Sturmian bounds for He₂H₇¹⁰⁺ as a piece of the square lattice

Nuclei 1–9, of charges 1, 2, 1, 1, 1, 1, 1, 2, 1, are fixed in the xy plane at (0,0), (1,0), (1,1), (1,2), (2,0), (2,2), (3,1), (3,2) and (3,3), in units of 0.6. An electron in ℝ³, at distances r₁, …, r₉ from them, has H = −½Δ − 1/r₁ − 2/r₂ − 1/r₃ − … − 1/r₇ − 2/r₈ − 1/r₉ in atomic units. We enclose its ground energy E.

Bounds are rounded outwards (lower ones down, upper ones up), and the ratios Mv/v up for E's lower bound and down for its upper one. Gaps and percentages of −E come from the printed bounds.

The point group C₂v makes the sites within {1,9}, {2,8}, {3,6} and {5,7} equivalent. The table gives the distances Rᵢⱼ, the potential of the other charges Zⱼ, and ⟨H⟩ (rounded up) in each nucleus's own 1s orbital. Distances, overlaps and matrices are shown rounded, but used unrounded.
site | to 1,9 | to 2,8 | to 3,6 | to 4 | to 5,7 | Σ Zⱼ/Rᵢⱼ | 1s energy
1 | 2.55 | 0.6, 2.16 | 0.849, 1.70 | 1.34 | 1.2, 1.90 | 8.52 | −6.59
2 | 0.6, 2.16 | 1.70 | 0.6, 1.34 | 1.2 | 0.6, 1.34 | 8.96 | −9.91
3 | 0.849, 1.70 | 0.6, 1.34 | 0.849 | 0.6 | 0.849, 1.2 | 11.4 | −7.88
4 | 1.34 (×2) | 1.2 (×2) | 0.6 (×2) | – | 1.34 (×2) | 9.65 | −7.39
5 | 1.2, 1.90 | 0.6, 1.34 | 0.849, 1.2 | 1.34 | 0.849 | 10.1 | −7.49
Site 2 gives E ≤ −9.91, and merging all 11 units of charge gives E ≥ −60.5.

In the inner product of −½Δ + k²/2, k/rᵢ = Σₙ Pᵢₙ/n, where Pᵢₙ projects on the n² Sturmians of shell n about site i (hydrogen orbitals, all with exponent k). So H ≥ −k²/2 exactly when K = Σ ZᵢPᵢₙ/n is at most k (Birman–Schwinger). Past shell N, replacing 1/n by 1/(N+1) raises K and gives a lower bound on E, while replacing it by 0 gives an upper bound. As Σₙ Pᵢₙ = 1, either leaves a finite matrix.

For N = 1, K ≤ 5.5 + ½Σ ZᵢPᵢ₁, and that sum's nonzero eigenvalues are those of Mᵢⱼ = S(Rᵢⱼ)Zⱼ, with the overlap S(R) = (1+kR)e^(−kR). For a positive v, the top one lies between the least and greatest (Mv)ᵢ/vᵢ (Collatz–Wielandt). At k = 6.6, S(0.6) = 0.095, S(0.849) = 0.024, S(1.2) = 0.0032, S(1.34) = 0.0014 and the rest are under 0.0005. Here are M, with its columns summed over equivalent sites, and a v:
M | 1,9 | 2,8 | 3,6 | 4 | 5,7 | v | Mv/v
1 | 1.000 | 0.189 | 0.025 | 0.001 | 0.003 | 1 | 1.408
2 | 0.095 | 2.000 | 0.096 | 0.003 | 0.096 | 2 | 2.146
3 | 0.025 | 0.192 | 1.024 | 0.095 | 0.028 | 1 | 1.555
4 | 0.003 | 0.013 | 0.189 | 1 | 0.003 | 1 | 1.221
5 | 0.003 | 0.192 | 0.028 | 0.001 | 1.024 | 1 | 1.441
So K ≤ 5.5 + 2.146/2 ≤ 6.6, and E ≥ −21.78.
For the upper bound, K ≥ Σ ZᵢPᵢ₁. At k = 3.15, S(0.6) = 0.437, S(0.849) = 0.254, S(1.2) = 0.109, S(1.34) = 0.076, S(1.70) = 0.030, S(1.90) = 0.018, S(2.16) = 0.0086 and S(2.55) = 0.0030. Here are M, with its columns summed over equivalent sites, and a v:
M | 1,9 | 2,8 | 3,6 | 4 | 5,7 | v | Mv/v
1 | 1.003 | 0.890 | 0.284 | 0.076 | 0.127 | 4 | 3.221
2 | 0.445 | 2.061 | 0.513 | 0.109 | 0.513 | 7 | 3.183
3 | 0.284 | 1.026 | 1.254 | 0.437 | 0.363 | 6 | 3.233
4 | 0.153 | 0.436 | 0.873 | 1 | 0.153 | 4 | 3.416
5 | 0.127 | 1.026 | 0.363 | 0.076 | 1.254 | 5 | 3.287
So K reaches 3.183 ≥ 3.15, and E ≤ −4.96125.

More shells, with k tuned, give these bounds in interval arithmetic. Only functions invariant under C₂v are needed, as the ground state is positive.
N | functions | tail 11/(N+1) | lower | upper | gap/(−E) | time
1 | 5 | 11/2 | −21.4 | −5.0 | 143% | 40 ms
2 | 19 | 11/3 | −14.0 | −7.6 | 56% | 30 ms
3 | 47 | 11/4 | −12.2 | −9.6 | 23% | 40 ms
4 | 93 | 11/5 | −11.69 | −10.69 | 8.7% | 50 ms
6 | 258 | 11/7 | −11.50 | −11.29 | 1.8% | 0.2 s
8 | 550 | 11/9 | −11.465 | −11.399 | 0.58% | 0.5 s
12 | 1659 | 11/13 | −11.451 | −11.434 | 0.15% | 5.6 s
From N = 8 to 12 the gap falls like N^−3.3. The upper bound passes site 2's −9.91 by N = 4. An uncertified Ritz calculation in 441 Gaussians gives −11.445.

A cut only misprices the weight beyond it. Here, uncertified, are the N = 12 trial state's weights ⟨Pᵢₙ⟩ in percent, the Gaussians' ⟨1/rᵢ⟩ = −∂E/∂Zᵢ, and the same derivative of the N = 2 lower bound.
site | n=1 | 2 | 3 | 4 | 5 | n>5 | ⟨1/rᵢ⟩ | at N=2
1 | 3.2 | 13.7 | 23.9 | 21.3 | 15.2 | 22.7 | 0.876 | 1.68
2 | 20.9 | 23.2 | 20.3 | 16.1 | 10.6 | 8.9 | 1.39 | 2.72
3 | 23.5 | 34.0 | 23.1 | 11.6 | 4.5 | 3.3 | 1.55 | 1.85
4 | 9.1 | 27.4 | 34.4 | 19.4 | 5.6 | 4.1 | 1.20 | 1.54
5 | 12.2 | 29.8 | 30.3 | 17.4 | 6.3 | 4.0 | 1.28 | 1.75
So ⟨−½Δ⟩ ≈ −11.44 + 2×0.876 + 4×1.39 + 2×1.55 + 1.20 + 2×1.28 ≈ 2.7. Cutting only some sites from 8 shells to 2 drops the lower bound from −11.47 to −12.09 for {2,8} (5.4% of −E), −11.98 for {1,9} (4.5%), −11.68 for {5,7} (1.8%), −11.63 for {3,6} (1.4%) and −11.58 for {4} (0.96%).

Multiplying every length by t, at N = 8, with the nuclear repulsion U ≥ 52.84/t:
t | E | gap/(−E) | E + U at least
0.25 | [−29.141, −29.117] | 0.082% | 182
0.5 | [−18.951, −18.919] | 0.17% | 86.7
0.75 | [−14.216, −14.171] | 0.32% | 56.2
1 | [−11.465, −11.399] | 0.58% | 41.3
1.25 | [−9.668, −9.571] | 1.0% | 32.6
1.5 | [−8.42, −8.26] | 1.9% | 26.8
2 | [−6.82, −6.50] | 4.9% | 19.6
E rises with t (Lieb–Simon), so each row's lower bound holds out to the next, starting from −60.5 at t = 0. That keeps E + U above He⁺'s −2 for all t ≤ 2.